A ground-state bootstrap for a spin-½ chain of period two with YXY, ZZ and Z terms

Each cell n ∈ ℤ has two spins ½, with Pauli matrices (Xₙ, Yₙ, Zₙ) and (X′ₙ, Y′ₙ, Z′ₙ), and

H = Σₙ [Y′ₙXₙ₊₁Y′ₙ₊₁ − Z′ₙZₙ₊₁ + ZₙZ′ₙ − 0.5 Z′ₙ].

Without a trial state, bound ⟨Z′ₙZₙ₊₁⟩ and the energy per cell, e, in every translation-invariant ground state.

Bounds are rounded outwards (lower ones down, upper ones up). Widths and percentages come from the printed bounds.

A ground state is stationary and no local operator A can lower its energy, so ⟨[H, A]⟩ = 0 and ⟨A†[H, A]⟩ ≥ 0. For example,

[H, Xₙ] = 2i(−Z′ₙ₋₁Yₙ + YₙZ′ₙ),
[H, Zₙ] = 2i(−Y′ₙ₋₁YₙY′ₙ),
[H, X′ₙ] = 2i(−0.5Y′ₙ + ZₙY′ₙ − Y′ₙZₙ₊₁ − Y′ₙ₋₁XₙZ′ₙ − Z′ₙXₙ₊₁Y′ₙ₊₁),
[H, Z′ₙ] = 2i(Y′ₙ₋₁XₙX′ₙ + X′ₙXₙ₊₁Y′ₙ₊₁).

A semidefinite program over locally translation-invariant density matrices on five spins (ordered 1, 1′, 2, …) gives only ⟨Z′ₙZₙ₊₁⟩ ≥ −1. Each line adds one equation, or the real part of one inequality, rescaled and with its strings translated to the origin. It was picked for its gain and brevity, from up to 12 violated ones tried at that step. Its value at the previous optimum and the program's new bound follow. Any last steps that gained almost nothing are left out.
- A = X₁Y′₁: ⟨Z′₁ + 4Z′₁Z₂⟩ ≥ 0 (was −4.00), and now ⟨Z′ₙZₙ₊₁⟩ ≥ −0.251.
- A = 2X₁Y′₁ − Y₁X′₁ + iY₁Y′₁: ⟨Z′₁ + 2Z₁Z′₁ − 12Z′₁Z₂ + 4Z₁Z₂ + 4Z′₁Z′₂ + 4Z₁Z′₁Z₂ + 2Y′₁X₂Y′₂ − 2Z′₁Z₂Z′₂⟩ ≤ 1 (was 9.51), and now ⟨Z′ₙZₙ₊₁⟩ ≥ −0.223.
- A = 2Y′₁ + iZ₁X′₁ + Z₁Y′₁: ⟨2Z₁ − Z′₁ − 4Z₁Z′₁ + 6Z′₁Z₂ + 4Z₁Z₂ + 4Z₁Z′₁Z₂ − 2Y′₁X₂Y′₂⟩ ≥ 3 (was −7.88), and now ⟨Z′ₙZₙ₊₁⟩ ≥ −0.115.
- A = 3X₁Y′₁ + iY₁Y′₁: ⟨Z′₁ + 3Z₁Z′₁ − 20Z′₁Z₂ + 6Z₁Z′₁Z₂ + Y′₁X₂Y′₂⟩ ≤ 0 (was 1.29), and now ⟨Z′ₙZₙ₊₁⟩ ≥ −0.098.

Starting afresh from ⟨Z′ₙZₙ₊₁⟩ ≤ 1:
- A = Y′₁X₂X′₂Z₃: ⟨2Z′₁Z₂ + 2Y′₁X₂Y′₂ − X′₁X₂X′₂Z₃ + Y′₁X₂Y′₂Z₃ + 2Z₁X′₁X₂X′₂Z₃⟩ = 0 (was 2.00), and now ⟨Z′ₙZₙ₊₁⟩ ≤ 0.897.

Starting afresh from e ≤ 2.238:
- A = X₁ − iY₁Z′₁: ⟨2Z₁Z′₁ − 2Z′₁Z₂ − 2Z′₁Z′₂ + Y′₁X₂Y′₂⟩ ≤ −2 (was 5.59), and now e ≤ 0.501.
- A = Y′₁ − iX′₁Z₂ + Y′₁Z₂: ⟨2Z₁ − 7Z′₁ + 6Z₁Z′₁ − 8Z′₁Z₂ − 4Z₁Z₂ + 4Z₁Z′₁Z₂ + 4Y′₁X₂Y′₂⟩ ≤ −6 (was 7.00), and now e ≤ 0.236.
- A = 2X′₁Y₂ + Y′₁X₂ + iY′₁Y₂: ⟨6Z₁ + 5Z′₁ − 12Z₁Z′₁ − Z′₁Z₂ − 4Z₁Z₂ − 4Z′₁Z′₂ + 2Z₁Z′₁Z₂ − 5Y′₁X₂Y′₂ + 4Z′₁Z₂Z′₂⟩ ≥ 2 (was −35.66), and now e ≤ −0.371.

The state may be averaged over complex conjugation and over the Pauli strings that commute with H, which settles many equations. With the remaining ones that fit the window (for single strings A within it), and the inequalities of all A on k adjacent spins, the bounds are as follows. Widths are those of e, relative to the estimate |e| ≈ 2.23724 from the trial state below.

spins | k | equations | ⟨Z′ₙZₙ₊₁⟩ | e | width / |e| | time
4 | 1 | 0 | −1 to 1 | −2.430 to −0.499 | 86% | 0.08 s
5 | 2 | 4 | 0.026 to 0.897 | −2.238 to −0.811 | 64% | 0.2 s
6 | 3 | 12 | 0.437 to 0.893 | −2.238 to −1.687 | 25% | 0.7 s
7 | 4 | 48 | 0.603 to 0.89202 | −2.238 to −1.952 | 13% | 7 s

A matrix-product state of bond dimension 4 has ⟨Z′ₙZₙ₊₁⟩ = 0.8920 and proves e ≤ −2.23724. On seven spins:

conditions | ⟨Z′ₙZₙ₊₁⟩
equations only | −0.893 to 0.893
equations, k = 1 | −0.414 to 0.893
equations, k = 2 | 0.124 to 0.893
equations, k = 3 | 0.498 to 0.89202
equations, k = 4 | 0.603 to 0.89202
e ≤ −2.23724 only | 0.8905 to 0.8935
equations, k = 4, e ≤ −2.23724 | 0.89199 to 0.89202

The interval from commutators, of width 0.28902, is 96 times wider than the one from the trial energy, of width 0.0030. Without a trial state, the best bounds are 0.603 ≤ ⟨Z′ₙZₙ₊₁⟩ ≤ 0.89202 and −2.238 ≤ e ≤ −1.952. They come from the first table's row for seven spins. The programs' certificates are not printed.